Bottom of the lowest band, from local energies, in a tetragonal lattice with space group P4₂/mnm

A particle in the infinite continuum has H = −∇² + V, where

V = −2.5 C₁ − 1.5 C₂
C₁ = sin x sin y cos z
C₂ = cos x cos 3z + cos y cos 3z

The coordinates are the phases bᵢ·r of the cell's reciprocal basis, so ∇² = ∂x² + ∂y² + 0.25∂z², with energies in units of ħ²b₁²/2m. Reciprocal vectors G = (h, j, l) have integer entries, and |G|² = h² + j² + 0.25l². Bound the least energy E₀, which is measured from V's mean.

Bounds and percentage ranges are rounded outwards (lower limits down, upper ones up). Percentages come from the printed numbers.

Term by term V ≥ −(2.5×1 + 1.5×2) = −5.5, and subdividing the cell proves V ≥ v = −3.41. To improve on E₀ ≥ −3.41, write H = (∇ + ∇S)†·(∇ + ∇S) + ε, with S real and periodic. Here ε = V + ∇²S − |∇S|² is the local energy of exp(−S). The first term is nonnegative and annihilates exp(−S), so min ε ≤ E₀ ≤ max ε (Barta).

Build S from C₁ and C₂. Each symmetrized wave C below has −∇²C = tC, so its coefficient in ∇Cᵢ·∇Cⱼ is that in CᵢCⱼ times (tᵢ + tⱼ − t)/2.

wave | t | size at most
C₁ | 2.25 | 1
C₂ | 3.25 | 2
C₃ = cos 2z | 1 | 1
C₄ = cos x cos y | 2 | 1
C₅ = cos 2x + cos 2y | 4 | 2
C₆ = cos 2x cos 2z + cos 2y cos 2z | 5 | 2
C₇ = sin 2x sin y cos 2z + sin x sin 2y cos 2z | 6 | 2
C₈ = cos 2x cos 2y | 8 | 1
C₉ = cos 2x cos 2y cos 2z | 9 | 1
C₁₀ = sin 2x sin y cos 4z + sin x sin 2y cos 4z | 9 | 2
C₁₁ = cos 6z | 9 | 1
C₁₂ = cos x cos y cos 6z | 11 | 1
C₁₃ = cos 2x cos 6z + cos 2y cos 6z | 13 | 2

C₁² = 1/8 + (1/8) C₃ − (1/8) C₅ − (1/8) C₆ + (1/8) C₈ + (1/8) C₉, so |∇C₁|² = 9/32 + (7/32) C₃ − (1/32) C₅ + (1/32) C₆ − (7/32) C₈ − (9/32) C₉
C₁C₂ = (1/4) C₇ + (1/4) C₁₀, so ∇C₁·∇C₂ = −(1/16) C₇ − (7/16) C₁₀
C₂² = 1/2 + C₄ + (1/4) C₅ + (1/2) C₁₁ + C₁₂ + (1/4) C₁₃, so |∇C₂|² = 13/8 + (9/4) C₄ + (5/16) C₅ − (5/8) C₁₁ − (9/4) C₁₂ − (13/16) C₁₃

For S = s₁C₁ + s₂C₂, ε has mean −0.28125 s₁² − 1.625 s₂², and its terms include C₁ times −2.5 − 2.25 s₁ and C₂ times −1.5 − 3.25 s₂.

The coefficients −10/9 and −6/13 would make ∇²S cancel V. Tuned for a term-by-term estimate, S = −0.85 C₁ − 0.27 C₂ gives
ε = −0.321665625 − 0.5875 C₁ − 0.6225 C₂ − 0.158046875 C₃ − 0.164025 C₄ − 0.000203125 C₅ − 0.022578125 C₆ + 0.0286875 C₇ + 0.158046875 C₈ + 0.203203125 C₉ + 0.2008125 C₁₀ + 0.0455625 C₁₁ + 0.164025 C₁₂ + 0.05923125 C₁₃.
The waves add up to at most 3.3485 in size, so E₀ ≥ −3.671, which is no better than v.

Tuned for the true minimum, S = −0.79 C₁ − 0.32 C₂ gives
ε = −0.341928125 − 0.7225 C₁ − 0.46 C₂ − 0.136521875 C₃ − 0.2304 C₄ − 0.012496875 C₅ − 0.019503125 C₆ + 0.0316 C₇ + 0.136521875 C₈ + 0.175528125 C₉ + 0.2212 C₁₀ + 0.064 C₁₁ + 0.2304 C₁₂ + 0.0832 C₁₃.
At (0, π/2, 0), ε ≈ −1.187, and subdivision proves −1.262 ≤ ε ≤ 1.00 everywhere.

Since min ε is concave in S, it can be maximized numerically, and then proved by subdivision. The listed waves join S in order of their terms' sizes in the last ε above. The shortfall is measured from the upper end of −0.688 ≤ E₀ ≤ −0.687, which Ritz's method and a Schur complement give in 635 fully symmetric functions (the ground state is positive, so it has that symmetry).

waves in S | rounded coefficients of C₁, C₂ | E₀ ≥ | relative shortfall | time
C₁ and C₂ | −0.79, −0.32 | −1.262 | 84% | 0.3 s
+ C₄, C₁₀ | −0.76, −0.37 | −1.150 | 67% | 1.1 s
+ C₉, C₁₂, C₁₃ | −0.86, −0.39 | −0.958 | 39% | 0.9 s
+ C₃, C₅, C₆, C₇, C₈, C₁₁ | −0.87, −0.38 | −0.893 | 30% | 0.96 s

Add one wave to C₁ and C₂ and optimize again, for six of the eleven others. C₄ with a rounded coefficient of −0.11 gives E₀ ≥ −1.152 (removing 19% of the shortfall), C₁₀ with 0.020 gives −1.236 (4.5%), C₁₂ with 0.020 gives −1.163 (17%) and C₁₃ with 0.0083 gives −1.231 (5.4%). C₃ and C₉ each remove little or nothing.

Second-order perturbation theory gives −2.5²×(1/8)/2.25 − 1.5²×(1/2)/3.25 ≈ −0.69338, which is provably too low, by 0.78% to 0.93% of |E₀|.